Exactly solvable pieces for the spin-1 Heisenberg model on a 1/3-depleted square lattice, J = (1, 1/3, 3/4)

Spins 1 sit on an infinite square lattice with 1/3 of its sites removed. Its 2D cell has four sites (A1, A2, B, C), and A2(−1,1) is A2 shifted by (−1,1) cells. Each cell's five bonds form three symmetry classes:
class 1, J₁ = 1: A1–B, A2–B (making three-site paths)
class 2, J₂ = 1/3: A1–A2(−1,1) (making dimers)
class 3, J₃ = 3/4: A1–C, A2–C(0,−1) (making three-site paths)
H = Σ J Sᵢ·Sⱼ counts each bond once, with ħ = 1. Bound the ground-state energy per site, e.

Decimal bounds are rounded outwards (lower ones down, upper ones up). Gaps and percentages come from the printed numbers.

Let cₖ be the mean of ⟨S·S⟩ over class k. The classes have 1/2, 1/4 and 1/2 bonds per site, so e = (1/2)c₁ + (1/12)c₂ + (3/8)c₃. An operator inequality on a small piece, averaged over its symmetry copies, constrains c₁, c₂ and c₃ in any state. Minimizing e under such constraints gives a lower bound. A piece's sites are numbered as listed, and a sum of spins shares its letter with its quantum number.

Single bonds allow −2 ≤ c₁, c₂, c₃ ≤ 1, so e ≥ −23/12, with the optimum c = (−2, −2, −2).

Stars.
(a) On the two-arm star {A1, B, C}, K = S₂+S₃ and T = S₁+K give S₁·K = (1/2)T(T+1) − (1/2)K(K+1) − 1, with minimum −3 at (K, T) = (2, 1) (next −2 at (1, 0), then −1 at (1, 1) and (2, 2)). Its bonds 1–2 (class 1) and 1–3 (class 3) give c₁ + c₃ ≥ −3, which the last optimum's −4 violates.
(b) The two-arm star {B, A1, A2} has the levels of (a). Its two bonds of class 1 give 2c₁ ≥ −3, which the last optimum's −4 violates.
(c) On the three-arm star {A1, B, C, A2(−1,1)}, K = S₂+S₃+S₄ and T = S₁+K give S₁·K = (1/2)T(T+1) − (1/2)K(K+1) − 1, with minimum −4 at (K, T) = (3, 2) (next −3 at (2, 1), then −2 at (1, 0)). Its bonds 1–2 (class 1), 1–4 (class 2) and 1–3 (class 3) give c₁ + c₂ + c₃ ≥ −4, which the last optimum's −6 violates.
By (a), (b) and (c), e = (7/24)(c₁ + c₃) + (1/16)(2c₁) + (1/12)(c₁ + c₂ + c₃) ≥ −7/8 − 3/16 − 1/3 = −67/48, now at c = (−3/2, −1, −3/2).

Trial states give upper bounds.
Put B and C down and A1 and A2 up, reversing with each step along the first axis. Then 2 of 2, 1 of 1 and 2 of 2 bonds are antiparallel, so c = (−1, −1, −1) and e ≤ −23/24 < −0.9583.
On each antiparallel bond of class 1 or 3, with i up and j down, now apply exp(−2iθ SˣᵢSʸⱼ), and write s = sin θ, u = cos θ. These gates commute, and a partner of spin S shortens a site's mean spin by u^(2S). Summing 2S over a site's partners gives m = 4. With g = uᵐ⁻¹, a gated bond's ⟨S·S⟩ is multiplied by gᵢgⱼ + s(gᵢ + gⱼ), and any other's by u^(2S) for each partner that its ends don't share:
  c₁ = −u⁶ − 2su³
  c₂ = −u⁸
  c₃ = −u⁶ − 2su³
At s = 0.25, c ≈ (−1.2778, −0.7725, −1.2778) and e ≤ −1.1824.
Or isolate the bond {A1, C} and the bond {A2, B}, repeated in every cell. Rotation-averaged ground states make all other bonds vanish. So e ≤ (−3/2 − 2)/4 = −7/8 = −0.875.

Each row keeps the pieces above it, except in the last column. Gaps run from the exact fractions above to the −1.1824 of the gated state, relative to its magnitude.
pieces added | inequalities kept for these pieces (the strongest for each left side) | e ≥ | gap | e ≥ from these and single bonds
single bonds | 6 | −1.9167 | 62% | −1.9167
stars | 6 | −1.3959 | 18% | −1.3959
Of the inequalities kept in all rows together, three aren't printed above, as no bound in the table needs them.

So −1.3959 ≤ e ≤ −1.1824. The gated state leaves slack 0.4444 in (a), 0.4444 in (b) and 0.6719 in (c). Multiplied by 7/24, 1/16 and 1/12, that is 61%, 13% and 26% of the gap of 0.2135. With e ≤ −1.1824, the inequalities above force −1.500 ≤ c₁ ≤ −0.637; c₂ ≥ −1.732; c₃ ≤ −0.768.

Varying J₃ alone also uses:
  c₁ + c₂ ≥ −3, from equal weights on the two-arm star {A1, B, A2(−1,1)}
  2c₃ ≥ −3, from equal weights on the two-arm star {C, A1, A2(0,1)}
The bound is then a broken line:
J₃ | optimal c | e ≥
0 to 1/6 | (−3/2, −3/2, −1) | −7/8 − (1/2)J₃
1/6 to 2 | (−3/2, −1, −3/2) | −5/6 − (3/4)J₃